Two-electron density-matrix bounds for FCC⁻ with C1–C2 at 2.5 Å, (8e, 8o)

The model geometry is linear, with these bond lengths in Å: C1–C2 1.25; C2–F 1.33. From there C1–C2 is set to 2.5 Å, the pieces moving rigidly. H is the Coulomb Hamiltonian of 8 electrons in the 8 natural orbitals of a ¹A₁ CASSCF/cc-pVDZ solution, with 7 inner orbitals (5 a₁, 1 b₁, 1 b₂) kept full. This finite model is defined by its integrals in double precision, and its lower bounds say nothing about the continuum.

Orbitals (C2v labels; main atomic weights):
1 (a₁): σ(C2–F); F 2p 69%, C2 2s 14%
2 (a₁): mixed σ; C2 2s 61%, C2 2p 19%
3 (b₁), 4 (b₂): π(C1–C2); C1 2p 54%, C2 2p 43%
5 (b₁), 6 (b₂): π*(C1–C2); C2 2p 51%, C1 2p 45%
7 (a₁): σ*(C1–C2); C1 2p 68%, C2 2s 16%, non-valence 10%
8 (a₁): σ*(C1–C2, C2–F); C2 2p 51%, F 2p 15%, non-valence 16%

The determinant Φ with occupations |22220000⟩ lies at −174.5796 hartree. E is H's lowest singlet eigenvalue, in millihartree (mEh) from there, and −E will be called the correlation energy. How closely does each positivity condition bound E, and what does it forbid?

Energy bounds are rounded outwards (lower ones down, upper ones up). The gaps and percentages that follow come from the printed numbers, and are rounded down where marked ≥.

⟨H⟩ is linear in the one- and two-electron density matrices (the moments), so its minimum under conditions that every state obeys is a lower bound, here certified in interval arithmetic. The minimizing moments are called the optimum. With annihilators a, occupations n = a†a and their total N, ⟨B†B⟩ ≥ 0 for any linear combination B of monomials aa (D), a†a† (Q) or a†a (G). For aaa (T1) or a†aa (T2), the three-electron terms cancel in ⟨B†B + BB†⟩ ≥ 0. The moments are spin-invariant, and obey the sum rules ⟨X(N − 8)⟩ = ⟨XS_z⟩ = 0 for X = 1 or a†a. So the 8 electrons form 10 singlet and 18 triplet pairs, as do the 8 holes. The 352 distinct moments fill blocks of these sizes.
operators | A₁ | A₂ | B₁ | B₂
D, Q, spin 0 | 16 | 4 | 8 | 8
D, Q, spin 1 | 8 | 4 | 8 | 8
G, spin 0 | 24 | 8 | 16 | 16
G, spin 1 | 24 | 8 | 16 | 16
T1, spin 1/2 | 52 | 32 | 42 | 42
T1, spin 3/2 | 12 | 16 | 14 | 14
T2, spin 1/2 | 160 | 96 | 128 | 128
T2, spin 3/2 | 64 | 48 | 56 | 56

H couples Φ by V = 285 mEh to a function with occupations |22111100⟩ that lies Δ = 471 above it, so those two alone reach about Δ/2 − √(V² + Δ²/4) = −134. Full CI (492 ¹A₁ functions) gives a state Ψ with the leading weights |22220000⟩ 0.400, |22111100⟩ 0.161, |22200200⟩ 0.144, |22022000⟩ 0.144, |22002200⟩ 0.066, |21121010⟩ 0.019 and occupations 1.982, 1.909, 1.347, 1.347, 0.653, 0.653, 0.091, 0.017. With such a weight, Φ may lie well above the Hartree–Fock determinant, which would make relative gaps look smaller. Ψ proves E ≤ −329.46 and is numerically exact, so a lower bound's gap to that is its own slack. Among cheaper upper bounds, CISD (51 functions) gives −254, CISDT (159 functions) gives −263 and CISDTQ (333 functions) gives −323.5.

In the ladder, Pauli caps each spin orbital at one electron. An eigenvalue is the least value of a condition's mean square over B with coefficients of norm 1, and the last column has those below −10⁻⁵ of the next two conditions, at each optimum.
conditions | E ≥ | gap | gap over −E | seconds | eigenvalues
D | −5272 | 4942.54 | 1500% | 0.06 | Q −3.0, G −8.4
D+Pauli | −3596 | 3266.54 | 991% | 0.06 | Q −1.0, G −6.0
DQ | −1667 | 1337.54 | 406% | 0.07 | G −2.3, T1 −0.50
DG | −373.3 | 43.84 | 13% | 0.1 | Q −0.13, T1 −0.14
DQG | −355.5 | 26.04 | 7.9% | 0.1 | T1 −0.035, T2 −0.051
DQG+T1 | −341.97 | 12.51 | 3.8% | 0.3 | T2 −0.016
DQG+T2 | −333.97 | 4.51 | 1.4% | 1.6 | T1 −0.0018
DQG+T1+T2 | −333.74 | 4.28 | 1.3% | 1.3 | –

D alone lets orbital 1 [σ(C2–F)] hold 3.99 electrons, and Pauli closes 34% of the D gap.

The D+Pauli optimum violates Q, for example on orbital 1 [σ(C2–F)]. For B = a†₁↑a†₁↓, B†B = (1−n₁↑)(1−n₁↓) = 1 − n₁↑ − n₁↓ + n₁↑n₁↓ has the mean 0.007 in Ψ, but −0.996 in that optimum. In all, Q closes 59% of the D+Pauli gap. Imposing this inequality alone gives E ≥ −3015, or 30% of the gain from Q.

The DQ optimum violates G, for example on orbitals 3, 4 [π(C1–C2)] and 5, 6 [π*(C1–C2)]. Take B₁ = a†₃↑a₅↓ and B₂ = a†₄↑a₆↓.
rounded mean of | Ψ | DQ
B₁†B₁ = (1−n₃↑)n₅↓ = n₅↓ − n₃↑n₅↓ | 0.290 | 0.034
B₂†B₂ = (1−n₄↑)n₆↓ = n₆↓ − n₄↑n₆↓ | 0.290 | 0.034
B₁†B₂ = a†₅↓a₃↑a†₄↑a₆↓ = −a†₄↑a†₅↓a₆↓a₃↑ | 0.187 | 0.688
In the last column the cross term's size exceeds the Cauchy–Schwarz limit √(0.034×0.034) = 0.034. For B = B₁ − B₂, ⟨B†B⟩ = 0.034 + 0.034 − 2×0.688 = −1.308, against 0.206 in Ψ. In all, G closes 98% of the DQ gap. Imposing this 2×2 block alone gives E ≥ −1664, or 0.2% of the gain from G. All of G on these 4 orbitals gives E ≥ −1497, or 13% of that gain.

The DG optimum violates Q, for example on orbitals 2 [mixed σ], 3 [π(C1–C2)] and 5 [π*(C1–C2)]. Take B₁ = a†₅↑a†₅↓, B₂ = a†₃↑a†₃↓ and B₃ = a†₂↑a†₂↓.
rounded mean of | Ψ | DG
B₁†B₁ = (1−n₅↑)(1−n₅↓) = 1 − n₅↑ − n₅↓ + n₅↑n₅↓ | 0.575 | 0.610
B₂†B₂ = (1−n₃↑)(1−n₃↓) = 1 − n₃↑ − n₃↓ + n₃↑n₃↓ | 0.228 | 0.162
B₃†B₃ = (1−n₂↑)(1−n₂↓) = 1 − n₂↑ − n₂↓ + n₂↑n₂↓ | 0.015 | 0.032
B₁†B₂ = a₅↓a₅↑a†₃↑a†₃↓ = a†₃↑a†₃↓a₅↓a₅↑ | −0.360 | −0.324
B₁†B₃ = a₅↓a₅↑a†₂↑a†₂↓ = a†₂↑a†₂↓a₅↓a₅↑ | −0.022 | −0.114
B₂†B₃ = a₃↓a₃↑a†₂↑a†₂↓ = a†₂↑a†₂↓a₃↓a₃↑ | 0.014 | −0.004
For B = B₁ + 2B₂ + 2B₃, the last column gives ⟨B†B⟩ = 0.610 + 4×0.162 + 4×0.032 − 4×0.324 − 4×0.114 − 8×0.004 = −0.398, against 0.131 in Ψ. In all, Q closes 41% of the DG gap. Imposing this 3×3 block alone gives E ≥ −372.8, or 2.8% of the gain from Q. All of Q on these 3 orbitals gives E ≥ −372.0, or 7.3% of that gain.

The DQG optimum violates T1, for example on orbitals 2 [mixed σ], 3, 4 [π(C1–C2)], 6 [π*(C1–C2)] and 7 [σ*(C1–C2)]. Take B₁ = a₇↑a₃↑a₂↑ and B₂ = a₆↑a₄↑a₃↑ (braces are anticommutators).
rounded mean of | Ψ | DQG
{B₁†, B₁} = n₂↑n₃↑n₇↑ + (1−n₂↑)(1−n₃↑)(1−n₇↑) = 1 − n₂↑ − n₃↑ − n₇↑ + n₂↑n₃↑ + n₂↑n₇↑ + n₃↑n₇↑ | 0.011 | 0.003
{B₂†, B₂} = n₃↑n₄↑n₆↑ + (1−n₃↑)(1−n₄↑)(1−n₆↑) | 0.009 | 0.003
{B₁†, B₂} = −[n₃↑ + (1−n₃↑)]a†₂↑a†₇↑a₆↑a₄↑ = −a†₂↑a†₇↑a₆↑a₄↑ | 0.005 | 0.013
In the last column the cross term's size exceeds the Cauchy–Schwarz limit √(0.003×0.003) = 0.003. For B = B₁ − B₂, ⟨B†B + BB†⟩ = 0.003 + 0.003 − 2×0.013 = −0.020, against 0.010 in Ψ. In all, T1 closes 52% of the DQG gap. Imposing this 2×2 block alone gives E ≥ −355.1, or 3.0% of the gain from T1. All of T1 on these 5 orbitals gives E ≥ −352.9, or 19% of that gain.

The DQG optimum violates T2, for example on orbitals 2 [mixed σ], 4 [π(C1–C2)], 5, 6 [π*(C1–C2)] and 7 [σ*(C1–C2)]. Take B₁ = a†₅↓a₇↑a₂↑ and B₂ = a†₅↓a₆↑a₄↑.
rounded mean of | Ψ | DQG
{B₁†, B₁} = n₂↑(1−n₅↓)n₇↑ + (1−n₂↑)n₅↓(1−n₇↑) = n₅↓ − n₂↑n₅↓ + n₂↑n₇↑ − n₅↓n₇↑ | 0.012 | 0.007
{B₂†, B₂} = n₄↑(1−n₅↓)n₆↑ + (1−n₄↑)n₅↓(1−n₆↑) | 0.010 | 0.001
{B₁†, B₂} = [(1−n₅↓) + n₅↓]a†₂↑a†₇↑a₆↑a₄↑ = a†₂↑a†₇↑a₆↑a₄↑ | −0.005 | −0.013
In the last column the cross term's size exceeds the Cauchy–Schwarz limit √(0.007×0.001) = 0.003. For B = B₁ + B₂, ⟨B†B + BB†⟩ = 0.007 + 0.001 − 2×0.013 = −0.018, against 0.012 in Ψ. In all, T2 closes 83% of the DQG gap. Imposing this 2×2 block alone gives E ≥ −355.2, or 1.4% of the gain from T2. All of T2 on these 5 orbitals gives E ≥ −352.0, or 16% of that gain.

The DQG+T1 optimum violates T2, for example on orbitals 1 [σ(C2–F)] and 2 [mixed σ]. For B = a†₁↓a₂↑a₁↑, {B†, B} = n₁↑(1−n₁↓)n₂↑ + (1−n₁↑)n₁↓(1−n₂↑) = n₁↓ − n₁↑n₁↓ + n₁↑n₂↑ − n₁↓n₂↑ has the mean 0.0010 in Ψ, but −0.0005 in that optimum. In all, T2 closes 66% of the DQG+T1 gap. Imposing this inequality alone gives E ≥ −341.94, or 0.4% of the gain from T2. All of T2 on these 2 orbitals gives E ≥ −341.94, or 0.4% of that gain.

The optima's moments, here and above, are uncertified. In this selection, n with no arrow counts both spins, and S is an orbital's spin.
rounded mean of | Ψ | DQG+T1+T2 | DQG+T1 | DQG | DQ
n₁ | 1.982 | 1.982 | 1.981 | 1.978 | 1.618
n₂ | 1.909 | 1.908 | 1.901 | 1.883 | 1.084
n₃, n₄ | 1.347 | 1.396 | 1.407 | 1.398 | 1.001
n₅, n₆ | 0.653 | 0.604 | 0.588 | 0.596 | 0.993
n₇ | 0.091 | 0.093 | 0.110 | 0.129 | 0.948
n₈ | 0.017 | 0.018 | 0.019 | 0.023 | 0.363
a†₅↑a†₅↓a₃↓a₃↑ | −0.360 | −0.351 | −0.338 | −0.327 | −0.124
a†₇↑a†₇↓a₂↓a₂↑ | −0.101 | −0.094 | −0.093 | −0.107 | −0.117
a†₈↑a†₈↓a₁↓a₁↑ | −0.070 | −0.070 | −0.072 | −0.078 | −0.080
S₃·S₄ | −0.098 | −0.091 | −0.094 | −0.120 | 0.000
S₃·S₆ | −0.065 | −0.040 | −0.037 | −0.071 | −1.032

So −333.74 ≤ E ≤ −329.46. CISD provably holds at least 254/355.5 ≥ 71.4% of the correlation energy by DQG, and 254/333.74 ≥ 76.1% by DQG+T1+T2.